Dicke model of 20 qubits with a direct dipole coupling

N = 20 qubits with Pauli matrices X, Y, Z couple to an untruncated mode through q = a + a† and y = ΣXᵢ/√N. In units of a's quantum,
H = a†a + 2ΣZᵢ + 0.5qy + 0.5y².
Enclose the ground energy E over all spin sectors, and ⟨q²⟩.

Bounds and percentage ranges are rounded outwards (lower ends down, upper ends up). Gaps and percentage errors come from the printed numbers.

With |A|² = A†A, a†a = |a − a†|²/4 + q²/4 − 1/2, so the commuting coordinates x = (q, y) have the potential xᵀKx/4, with K = [1, 1; 1, 2]. The qubits' splitting is Δ = 4. If their total spin were an oscillator (Holstein–Primakoff), the squared frequencies would be the eigenvalues of diag(1, 4)(K + diag(0, 4)), so z² − 25z + 20 = 0 and z ≈ 0.827, 24.2. The unrounded roots estimate E as (Σ√z − 5)/2 − 40 ≈ −39.586914. A product state with ⟨X⟩ = 0, and each mode in its best Gaussian state, gives E ≤ −39.500000. Ritz's method on 1701 permutation-symmetric states about it gives E ≤ −39.585668, a gain of C ≈ 0.0857.

From below, subtract |A|²/4 for one operator A on each mode and each qubit, as if the ground state were a Gaussian in x.
For a: A = (a − a†) + 0.938q + 0.172y. Its commutator leaves (0.938 − 1)/2 = −0.031.
For a qubit: A = −icY + 1.98(X − y/√20) + (0.345q + 2.426y)/√20. Its own X has the weight 1.98 + (2.426 − 1.98)/20 = 2.0023, so c = 4/2.0023 ≈ 1.99770264 makes the commutator supply 2Z. In the sum over the group, Σ(X − y/√N)² = N − y² and its cross terms cancel, so the group costs 20(c² + 1.98²)/4 ≤ 39.55608.
Let W's rows be the linear forms in x that end each A. What is left of K is
K + diag(0, 1.98²) − WᵀW = [0.001131, 0.001694; 0.001694, 0.00534].
That is positive semidefinite, with the nonzero pivots 0.0011, 0.0028, so E ≥ −0.031 − 39.55608 = −39.58708.

With more digits, and with parts of W left out:
restriction | lower bound | gap/C | time
no x in the mode's A (adiabatic) | −40.049 | 5.4 | 10 ms
W diagonal | −40.088 | 5.9 | 9 ms
no q in the qubits' A | −39.764 | 2.1 | 10 ms
no y in the mode's A | −39.5931 | 0.087 | 70 ms
no restriction | −39.585764 | 0.0011 | 10 ms
The oscillator estimate is too low by 1.3% to 1.5% of C.

Re-optimized squares give H + 0.01q² ≥ −39.57495 and H − 0.01q² ≥ −39.59684. Subtracting E ≤ −39.585668 and dividing shows 1.0718 ≤ ⟨q²⟩ ≤ 1.1172 in the ground state, where a's vacuum has 1.

With one thing changed, and C taken afresh in each row:
change | product state's energy (⟨X⟩ = 0) | oscillator estimate | E | gap/C
mode–qubit couplings × 0.25 | −39.500000 | −39.552679 | [−39.551063, −39.551020] | 8.4e-4
× 0.5 | −39.500000 | −39.559266 | [−39.557737, −39.557685] | 9.0e-4
× 0.75 | −39.500000 | −39.570521 | [−39.569143, −39.569076] | 9.7e-4
× 1.5 | −39.50000 | −39.63880 | [−39.63843, −39.63818] | 0.0018
× 2 | −39.50000 | −39.73157 | [−39.73292, −39.73199] | 0.0040
each N × 4 | −159.500000 | −159.586914 | [−159.586631, −159.586605] | 3.0e-4
each N × 20 | −799.500000 | −799.586914 | [−799.586871, −799.586852] | 2.2e-4